H₄³⁺ as a T, lowest π state: a lower bound from the local energy of a combination of Slater functions

An electron moves around these fixed nuclei, with positions (x, y, z) in bohr:
  1: charge 1 at (−1, 0, 0)
  2: charge 1 at (3, 0, 0)
  3: charge 1 at (−1, 4, 0)
  4: charge 1 at (−1, −4, 0)
E is the lowest level that is odd in z. In atomic units, without the constant repulsion between the nuclei, H = −∇²/2 + V, where V is the sum over the nuclei of −(charge)/(distance from the nucleus). The lowest such state is χ = z times a positive function, as it has no nodes beyond those that its symmetry forces. Since ∇²χ = 0, ∇²(χf) = χΔf, where Δf = ∇²f + 2∇χ·∇f/χ.
A variational calculation with many Gaussians gives E ≈ −0.7605 (computed). The task is to prove a lower bound without a basis set.

Terms that are alike share a coefficient, and are written as sums:
  Σ is over all the nuclei
  Σ_A is over nucleus 1
  Σ_C is over nuclei 3 and 4
  Σ_K is over the pair (1, 2), 4.0 apart
  Σ_L is over the pairs (1, 3) and (1, 4), 4.0 apart
  Σ_M is over the pairs (2, 3) and (2, 4), 5.7 apart
  Σ_T is over the triples (1, 2, 3) and (1, 2, 4)
Inside a sum, a, b and d are the electron's distances from the first, second and third nucleus. So |∇a| = 1 and Δa = 4/a, and c = ∇a·∇b is the cosine of the angle between the directions to the two nuclei. Also r² = x² + y² + z².

For a positive function P, which may have cusps but no kink across a surface, the local energy of φ = χP is
  W = Hφ/φ = V − ΔP/(2P).
For any state ψ of this symmetry, integration by parts gives ⟨ψ|H − W|ψ⟩ = ∫|∇ψ − ψ∇φ/φ|²/2 ≥ 0, so E ≥ inf W (Barta's inequality). If P is a linear combination of fixed functions, W ≥ a given bound is one linear constraint on the coefficients for each point, so the best bound comes from linear programs, and needs no integrals. Only a few constraints are active. Adding a multiple of f to P changes W at the rate ((V − W)f − Δf/2)/P. The sum of these rates, weighted by the active constraints' Lagrange multipliers, is the rate at which the best bound starts to change, so it gives the coefficient's sign. The exception is an f that outgrows P far away, as a negative coefficient would then make P negative. Limits are for ε → 0⁺. Where W diverges, the constraint is that its leading coefficient is not negative, and the rates are those of that coefficient. The rates use the printed coefficients. Multipliers and optimized values are only computed. The multipliers add up to 1, apart from those where W diverges, and negligible ones are left out. “Proved” means that P > 0 and W ≥ the bound were verified for all configurations by interval arithmetic on boxes, with 1/r as a coordinate far away, and with each pole bounded through its coefficient. Proved bounds are rounded down, and the gaps and their percentages come from the bounds and E as printed.

Far away, W tends to −k²/2 if P falls off as exp(−kr), so the bound can only approach E if k ≤ √(−2E) ≈ 1.23. Start with equal orbitals on all the nuclei, P = Σ(exp(−1.1a)). At a nucleus, W has a pole with coefficient 2.2/P minus the charge. For one nucleus of each kind:
  nucleus 1: P ≈ 1.037, coefficient 1.122
  nucleus 2: P ≈ 1.016, coefficient 1.165
  nucleus 3: P ≈ 1.014, coefficient 1.170
No pole is negative, and E ≥ −1.06 is proved, which leaves a gap of 0.30 to the computed E. W is lowest at (0.8, 1.7, 0), 2.5 from nucleus 1, which is constraint (1).

Each new term comes from a scan of simple ones, with exponents and constants sized from the variational calculation. Every candidate in turn is added, with all the coefficients roughly optimized, and is set aside if that fails or makes them very large. One of the rest is picked by how close its bound comes to the computed E, with a penalty for a long formula. The other candidates shown are sampled afterwards, favouring those that gain, but leaving out any that beat it or nearly tie. Pairs of the candidates shown are tried too, though some may be skipped. A pair is kept only if it looks clearly better than those tried that include the term picked and have no tiny coefficient. The search also tries dropping a term that it added earlier. These tries are reported only when they are adopted.

Round 1. About 120 candidates are tried for a term βf, including these:
  f = Σ_T(abd exp(−0.37a − 0.37b − 0.37d)).
  f = Σ_L(exp(−0.55a − 0.55b)/(a + b)), Δf = Σ_L((−2.2/(a(a + b)) − 2.2/(b(a + b)) + 0.605(1 + c)/(a + b) − 4/(a(a + b)²) − 4/(b(a + b)²) + 2.2(1 + c)/(a + b)² + 4(1 + c)/(a + b)³) exp(−0.55a − 0.55b)).
  f = Σ_T(exp(−0.37a − 0.37b − 0.37d)).
  f = Σ_K(ab exp(−a − b)), Δf = Σ_K((4a/b + 4b/a − 6a − 6b + 2c + 2ab − 2ac − 2bc + 2abc) exp(−a − b)).
  f = Σ_C(a exp(−1.1a)), Δf = Σ_C((4/a − 6.6 + 1.21a) exp(−1.1a)). It outgrows P far away, so β ≥ 0.
  f = Σ_A(a² exp(−1.1a)), Δf = Σ_A((10 − 8.8a + 1.21a²) exp(−1.1a)). It outgrows P far away, so β ≥ 0.
With all the coefficients optimized again:
  f | rate at (1) | best β | bound
  Σ_T(abd exp(−0.37a − 0.37b − 0.37d)) | −0.16 | no gain (meaning under about 1% of what is left to gain)
  Σ_L(exp(−0.55a − 0.55b)/(a + b)) | 0.020 | 4.9 | −1.023
  Σ_T(exp(−0.37a − 0.37b − 0.37d)) | 0.19 | 5.7 | −0.853
  Σ_K(ab exp(−a − b)) | 0.13 | 2.3 | −0.952
  Σ_C(a exp(−1.1a)) | 0.041 | no gain
  Σ_A(a² exp(−1.1a)) | 0.37 | 0.16 | −1.022
Keep Σ_T(exp(−0.37a − 0.37b − 0.37d)), so that P = Σ(exp(−1.1a)) + β Σ_T(exp(−0.37a − 0.37b − 0.37d)).
With β = 5, E ≥ −0.854 is proved, which leaves a gap of 0.094.
At the optimum, the active constraint is:
  (1) (−3.4, 1.6, 0), 2.9 from nucleus 1: multiplier 1

Round 2. About 120 candidates are tried for a term γf, including these:
  f = Σ_M(ab exp(−0.55a − 0.55b)), Δf = Σ_M((4a/b + 4b/a − 1.1a(3 + c) − 1.1b(3 + c) + 2c + 0.605ab(1 + c)) exp(−0.55a − 0.55b)). It outgrows P far away, so γ ≥ 0.
  f = Σ_L((a² − b²) exp(−2a)), Δf = Σ_L((−16a + 8b²/a + 4a² − 4b² + 8bc) exp(−2a)).
  f = Σ_K(b exp(−1.1a)), Δf = Σ_K((4/b − 4.4b/a + 1.21b − 2.2c) exp(−1.1a)). It outgrows P far away, so γ ≥ 0.
  f = Σ_L((a + b) exp(−0.55a − 0.55b)), Δf = Σ_L((4/a − 2.2(a + b)/a + 4/b − 2.2(a + b)/b − 2.2(1 + c) + 0.605(1 + c)(a + b)) exp(−0.55a − 0.55b)). It outgrows P far away, so γ ≥ 0.
With all the coefficients optimized again:
  f | rate at (1) | best γ | bound
  Σ_M(ab exp(−0.55a − 0.55b)) | 0.019 | no gain
  Σ_L((a² − b²) exp(−2a)) | 0.57 | 0.011 | −0.847
  Σ_K(b exp(−1.1a)) | 0.36 | 0.42 | −0.822
  Σ_L((a + b) exp(−0.55a − 0.55b)) | 0.39 | 0.61 | −0.805
Keep Σ_L((a + b) exp(−0.55a − 0.55b)), so that P = Σ(exp(−1.1a)) + β Σ_T(exp(−0.37a − 0.37b − 0.37d)) + γ Σ_L((a + b) exp(−0.55a − 0.55b)).
With γ = 0.6 and β = 10, E ≥ −0.807 is proved, which leaves a gap of 0.047.
At the optimum, the active constraints are:
  (1) (−1.1, 0, 2), 2.0 from nucleus 1: multiplier 0.68
  (2) (2, 0, 2.8), 3.0 from nucleus 2: multiplier 0.32

Round 3. About 120 candidates are tried for a term δf, including these:
  f = Σ_M(exp(−0.22a − 0.88b)), Δf = Σ_M((−0.88/a − 3.52/b + 0.0484(17 + 8c)) exp(−0.22a − 0.88b)).
  f = Σ_K(b exp(−1.1a)).
  f = Σ_K(ab exp(−0.55a − 0.55b)), Δf = Σ_K((4a/b + 4b/a − 1.1a(3 + c) − 1.1b(3 + c) + 2c + 0.605ab(1 + c)) exp(−0.55a − 0.55b)). It outgrows P far away, so δ ≥ 0.
  f = Σ_C(a² exp(−1.1a)), Δf = Σ_C((10 − 8.8a + 1.21a²) exp(−1.1a)). It outgrows P far away, so δ ≥ 0.
  f = Σ_L(a exp(−1.1b)), Δf = Σ_L((4/a − 4.4a/b + 1.21a − 2.2c) exp(−1.1b)).
With all the coefficients optimized again:
  f | rates at (1), (2) | weighted sum | best δ | bound
  Σ_M(exp(−0.22a − 0.88b)) | −0.0067, −0.0032 | −0.0056 | −1.9 | −0.796
  Σ_K(b exp(−1.1a)) | 0.11, −0.031 | 0.065 | 0.41 | −0.799
  Σ_K(ab exp(−0.55a − 0.55b)) | −0.029, 0.14 | 0.025 | no gain
  Σ_C(a² exp(−1.1a)) | −0.098, −0.048 | −0.082 | no gain
  Σ_L(a exp(−1.1b)) | −0.031, −0.014 | −0.026 | −0.13 | −0.802
Keep Σ_M(exp(−0.22a − 0.88b)), so that P = Σ(exp(−1.1a)) + β Σ_T(exp(−0.37a − 0.37b − 0.37d)) + γ Σ_L((a + b) exp(−0.55a − 0.55b)) + δ Σ_M(exp(−0.22a − 0.88b)).
With δ = −2, γ = 0.6 and β = 12, E ≥ −0.797 is proved, which leaves a gap of 0.037.
At the optimum, the active constraints are:
  (1) (2.2, 0, 3.1), 3.2 from nucleus 2: multiplier 0.53
  (2) (−1.5, 0, 2.1), 2.2 from nucleus 1: multiplier 0.42
  (3) (0.9, 4, 0), 1.9 from nucleus 3: multiplier 0.05

Round 4. So far k = 1.1. Try other values in P = Σ(exp(−ka)) + β Σ_T(exp(−ka/3 − kb/3 − kd/3)) + γ Σ_L((a + b) exp(−0.5ka − 0.5kb)) + δ Σ_M(exp(−0.2ka − 0.8kb)), with k/3 rounded up to two digits, optimizing the coefficients for each:
  k = 0.88: −0.851
  k = 0.98: −0.824
  k = 1: −0.818
  k = 1.1: −0.796
  k = 1.2: −0.841
So k stays at 1.1.

Round 5. About 120 candidates are tried for a term ηf, including these:
  f = Σ_K(exp(−0.88a − 0.22b)), Δf = Σ_K((−3.52/a − 0.88/b + 0.0484(17 + 8c)) exp(−0.88a − 0.22b)).
  f = Σ_A(a exp(−1.1a)), Δf = Σ_A((4/a − 6.6 + 1.21a) exp(−1.1a)).
  f = Σ_L((a − b) exp(−1.1a)), Δf = Σ_L((4/a − 4.4(a − b)/a − 4/b + 2.2(c − 1) + 1.21(a − b)) exp(−1.1a)).
  f = Σ_L(exp(−0.22a − 0.88b)), Δf = Σ_L((−0.88/a − 3.52/b + 0.0484(17 + 8c)) exp(−0.22a − 0.88b)).
With all the coefficients optimized again:
  f | rates at (1), (2), (3) | weighted sum | best η | bound
  Σ_K(exp(−0.88a − 0.22b)) | −0.0022, 0.0052, −0.0070 | 0.00067 | no gain
  Σ_A(a exp(−1.1a)) | −0.0059, 0.061, −0.025 | 0.021 | 0.29 | −0.792
  Σ_L((a − b) exp(−1.1a)) | 0.030, −0.049, 0.033 | −0.0030 | no gain
  Σ_L(exp(−0.22a − 0.88b)) | −0.0041, −0.0083, 0.045 | −0.0034 | −0.12 | −0.795
Keep Σ_A(a exp(−1.1a)), so that P = Σ(exp(−1.1a)) + β Σ_T(exp(−0.37a − 0.37b − 0.37d)) + γ Σ_L((a + b) exp(−0.55a − 0.55b)) + δ Σ_M(exp(−0.22a − 0.88b)) + η Σ_A(a exp(−1.1a)).
With η = 0.3, δ = −1.9, γ = 0.35 and β = 15.7, E ≥ −0.793 is proved, which leaves a gap of 0.033.
At the optimum, the active constraints are:
  (1) (2.8, 0, 3.2), 3.2 from nucleus 2: multiplier 0.75
  (2) (−2.4, 2.1, 0), 2.4 from nucleus 3: multiplier 0.16
  (3) (−2, 0, 1.9), 2.1 from nucleus 1: multiplier 0.06
  (4) (1, 4.5, 0), 2.1 from nucleus 3: multiplier 0.03

Round 6. About 120 candidates are tried for a term ζf, including these:
  f = Σ_M((b − a) exp(−1.1b)), Δf = Σ_M((−4/a + 4/b − 4.4(b − a)/b + 2.2(c − 1) + 1.21(b − a)) exp(−1.1b)).
  f = Σ_K((a² − b²) exp(−2a)), Δf = Σ_K((−16a + 8b²/a + 4a² − 4b² + 8bc) exp(−2a)).
  f = Σ_M(b exp(−1.1a)), Δf = Σ_M((4/b − 4.4b/a + 1.21b − 2.2c) exp(−1.1a)).
  f = Σ_M(exp(−1.1a − 0.55b)), Δf = Σ_M((−4.4/a − 2.2/b + 0.3025(5 + 4c)) exp(−1.1a − 0.55b)).
  f = Σ_L((a − b)² exp(−0.55a − 0.55b)), Δf = Σ_L((8(a − b)/a − 2.2(a − b)²/a − 8(a − b)/b − 2.2(a − b)²/b + 4(1 − c) + 0.605(1 + c)(a − b)²) exp(−0.55a − 0.55b)).
With all the coefficients optimized again:
  f | rates at (1), (2), (3), (4) | weighted sum | best ζ | bound
  Σ_M((b − a) exp(−1.1b)) | −0.00032, 0.051, 0.021, 0.0050 | 0.0093 | no gain
  Σ_K((a² − b²) exp(−2a)) | −0.0014, 0.12, 0.066, 0.0012 | 0.022 | no gain
  Σ_M(b exp(−1.1a)) | 0.15, −0.014, −0.020, −0.073 | 0.11 | 0.027 | −0.790
  Σ_M(exp(−1.1a − 0.55b)) | −0.0019, −0.00040, −0.00045, 0.00048 | −0.0015 | −4.1 | −0.786
  Σ_L((a − b)² exp(−0.55a − 0.55b)) | −0.011, −0.30, 0.11, 0.21 | −0.043 | −0.027 | −0.791
Keep Σ_M(exp(−1.1a − 0.55b)), so that P = Σ(exp(−1.1a)) + β Σ_T(exp(−0.37a − 0.37b − 0.37d)) + γ Σ_L((a + b) exp(−0.55a − 0.55b)) + δ Σ_M(exp(−0.22a − 0.88b)) + η Σ_A(a exp(−1.1a)) + ζ Σ_M(exp(−1.1a − 0.55b)).
With ζ = −4, η = 0.3, δ = −1.7, γ = 0.4 and β = 14.5, E ≥ −0.787 is proved, which leaves a gap of 0.027.

In all, P = Σ(exp(−1.1a)) + 14.5 Σ_T(exp(−0.37a − 0.37b − 0.37d)) + 0.4 Σ_L((a + b) exp(−0.55a − 0.55b)) − 1.7 Σ_M(exp(−0.22a − 0.88b)) + 0.3 Σ_A(a exp(−1.1a)) − 4 Σ_M(exp(−1.1a − 0.55b))
gives E ≥ −0.787. The gap is 3.5% of the binding energy, −E.